Bazley's bounds for two particles on a 4-sphere, with inverse-quartic repulsion

Two spin-½ fermions on the surface of a 4-sphere in ℝ⁵ have H = −½(∇₁² + ∇₂²) + V, with V = 10/r⁴ along the chord r, for unit radius. E is the second level of symmetry ³Pᵉ, whose states are functions of r times x₁y₂ − x₂y₁.

Bounds are rounded outwards (lower ones down, upper ones up). Gaps come from the printed numbers.

Write the state as f(r) times the free state with orbital momenta 1 and 1. On f, H = 4 + K + V, and means ⟨…⟩ have the weight r⁵(4 − r²)² on [0, 2]. Here Krᵏ = ¼k(k + 10) rᵏ − k(k + 4) rᵏ⁻², so Kr² = −12 + 6r². ⟨Krᵏ⟩ = 0 gives ⟨r⁻⁴⟩ = 5/8, ⟨r⁻²⟩ = 5/8, ⟨r²⟩ = 2, ⟨r⁴⟩ = 32/7, ⟨r⁶⟩ = 80/7 and ⟨r⁸⟩ = 640/21.

K has eigenfunctions f₀ = 1 and f₁ = 1 − (1/2)r², at 0 and 6, and ⟨f₁²⟩ = ⟨1 − r² + (1/4)r⁴⟩ = 1 − 2 + 8/7 = 1/7. If P projects on the first n, Schwarz's inequality gives Bazley's V ≥ P(PV⁻¹P)⁻¹P. K plus this smaller operator is an n × n matrix with all other levels untouched, so its levels are lower bounds. V⁻¹ = r⁴/10 needs
⟨f₀|r⁴|f₀⟩ = ⟨r⁴⟩ = 32/7
⟨f₀|r⁴|f₁⟩ = ⟨r⁴ − (1/2)r⁶⟩ = 32/7 − 40/7 = −8/7
⟨f₁|r⁴|f₁⟩ = ⟨r⁴ − r⁶ + (1/4)r⁸⟩ = 32/7 − 80/7 + 160/21 = 16/21.
Normalized, V⁻¹ ≈ [[0.4571, −0.3024], [−0.3024, 0.5333]], which is inverted before rounding.
For n = 2, inverting and adding K gives [[3.5000, 1.9843], [1.9843, 9.0000]], with second eigenvalue 6.25 + √(2.75² + 1.9843²) ≈ 9.641 < 14, so E − 4 ≥ 9.641.

From above, ⟨1/r⁴ − (1/2)/r²⟩ = 5/8 − 5/16 = 5/16 and ⟨1/r⁴ − 1/r² + 1/4⟩ = 5/8 − 5/8 + 1/4 = 1/4 give the Ritz matrix [[6.250, 8.268], [8.268, 23.500]], with second eigenvalue 14.875 + √(8.625² + 8.268²) ≈ 26.823. Here are the bounds on E − 4, with gaps relative to V's shift of this level, about 5.33.
n | lower | upper | gap
2 | 9.641 | 26.823 | 322%
3 | 11.263 | 11.387 | 2.3%
4 | 11.314 | 11.383 | 1.3%
8 | 11.3249 | 11.3268 | 0.036%
16 | 11.3262595 | 11.3262662 | 0.00013%
32 | 11.3262632644 | 11.3262632657 | 2.4×10⁻⁸%
Altogether 15.3262632644 ≤ E ≤ 15.3262632657.